The head of the 1 ← 0 band of ⁹Be¹⁵N⁺

For the ³Σ⁻ state of ⁹Be¹⁵N⁺, with electron spin ignored, let ρ = r/(1.587 Å) > 0 be the scaled bond length and z = 1 − 1/ρ. At rotational quantum number J, in cm⁻¹,

H_J = 1.189(−d²/dρ² + J(J + 1)/ρ²) + V, V = 186900z² − 211000z³ − 317000z⁴ − 103000z⁵ + 2500000z⁶.

The constant B = 1.189 belongs to the reduced mass 5.6298 u. V was fitted to B3LYP/def2-TZVPP energies from 1.34 to 2.09 Å (rms error 3 cm⁻¹ about its unrounded minimum) and made to keep a single well outside that range; the rounded numbers define H_J.

Its eigenvalues are E(v, J), v = 0, 1, …. The R branch has lines R(J) = E(1, J + 1) − E(0, J). Find a J at which they stop rising and turn back, and prove it. All claims are about this model, not about experiment.

Bounds, including derived ones, are rounded outwards (lower ones down, upper ones up). Widths come from the rounded bounds, not all of which are printed.

An uncertified grid solution has rotational constants B₀ = 1.17931 and B₁ = 1.15953. With m = J + 1 the lines are then near 915.87 + 2.33884m − 0.01978m², highest at J ≈ 58.1. The centrifugal term −4Dm³, with D = 1.189²/186900 = 7.56×10⁻⁶, moves this to 51.7, and the grid's own lines peak at J = 49. A proof needs opposite signs for

R(49) − R(48) = E(1, 50) − E(1, 49) − E(0, 49) + E(0, 48),
R(50) − R(49) = E(1, 51) − E(1, 50) − E(0, 50) + E(0, 49).

Upper bounds alone decide neither. Sharp lower bounds up to v = 1 need a rough one on v = 2. Sturm's theorem gives V ≥ 101700(z + 0.009)² − 19 on z < 1. This Kratzer potential has the exact levels 101700·1.009²·(1 − g/n²) − 19, with g = 101700/1.189 = 85534.0622 and n = v + ½ + √(g + (J + ½)²). Hence E(2, 48) ≥ 4430.4 (n = 298.956257), E(2, 49) ≥ 4539.9 (n = 299.121497), E(2, 50) ≥ 4651.3 (n = 299.290014) and E(2, 51) ≥ 4764.7 (n = 299.461803).

At J = 50, the 2 functions ρ^(380 + k) exp(−370ρ), k = 0, 1, have Ritz values θ = 3425.21, 4290.10, rounded up. The residuals (H − θᵢ)φᵢ of the Ritz vectors have the Gram matrix

G ≈ [699.8, −311.1; −311.1, 2595].

The distances to 4651.3 are d = 1226, 361.2. Lehmann's lower bounds are the eigenvalues of the matrix form of Temple's formula,

θᵢδᵢⱼ − Gᵢⱼ/√(dᵢdⱼ) ≈ [3424.63, 0.47; 0.47, 4282.91],

namely E(0, 50) ≥ 3424.63 and E(1, 50) ≥ 4282.90.

The table's first two rows take their upper bounds from ρ^380 to ρ^381, times exp(−370ρ), and each later row adds one power at either end. Widths of enclosures are relative to 2B = 2.378, the spacing of lines near the band's origin. Bounds that are not printed are kept to 7 decimals. Lehmann's times leave out optimizing the Kratzer potential and the exponents.

lower bounds | width of E(0, 50) | width of E(1, 50) | R(49) − R(48) | R(50) − R(49) | time
Kratzer | 4570% | 12700% | [−411, 412] | [−411, 412] | 200 ms
Lehmann, 2 functions | 24% | 303% | [−8, 8] | [−9, 9] | 30 ms
Lehmann, 4 functions | 0.18% | 283% | [−7, 7] | [−7, 7] | 20 ms
Lehmann, 6 functions | 0.034% | 0.76% | [0.031, 0.069] | [−0.026, 0.014] | 30 ms
Lehmann, 8 functions | 0.00012% | 0.12% | [0.0469, 0.0524] | [−0.0093, −0.0029] | 30 ms
Lehmann, 10 functions | 1.3×10⁻⁵% | 0.0017% | [0.049791, 0.049867] | [−0.005937, −0.005848] | 40 ms
Lehmann, 12 functions | 4.2×10⁻⁶% | 6.3×10⁻⁵% | [0.0498296, 0.0498324] | [−0.0058914, −0.0058878] | 40 ms

Both signs are first decided with 8 functions. The last row gives

J | E(0, J) | E(1, J + 1) | R(J)
48 | [3198.9066060, 3198.9066061] | [4177.0643951, 4177.0643962] | [978.1577890, 978.1577902]
49 | [3310.8584025, 3310.8584026] | [4289.0660224, 4289.0660239] | [978.2076198, 978.2076214]
50 | [3424.9415269, 3424.9415270] | [4403.1432570, 4403.1432589] | [978.201730, 978.201732]

So the R branch of ⁹Be¹⁵N⁺ turns back at J = 49, about 62.3 cm⁻¹ above the band's origin. The rigid estimate 58.1 is 9 lines too late, and the corrected one, 51.7, is 3 lines too late.

Gaps and ratios use the printed bounds unless stated. Intermediate decimals and uncertified values are each rounded from full precision.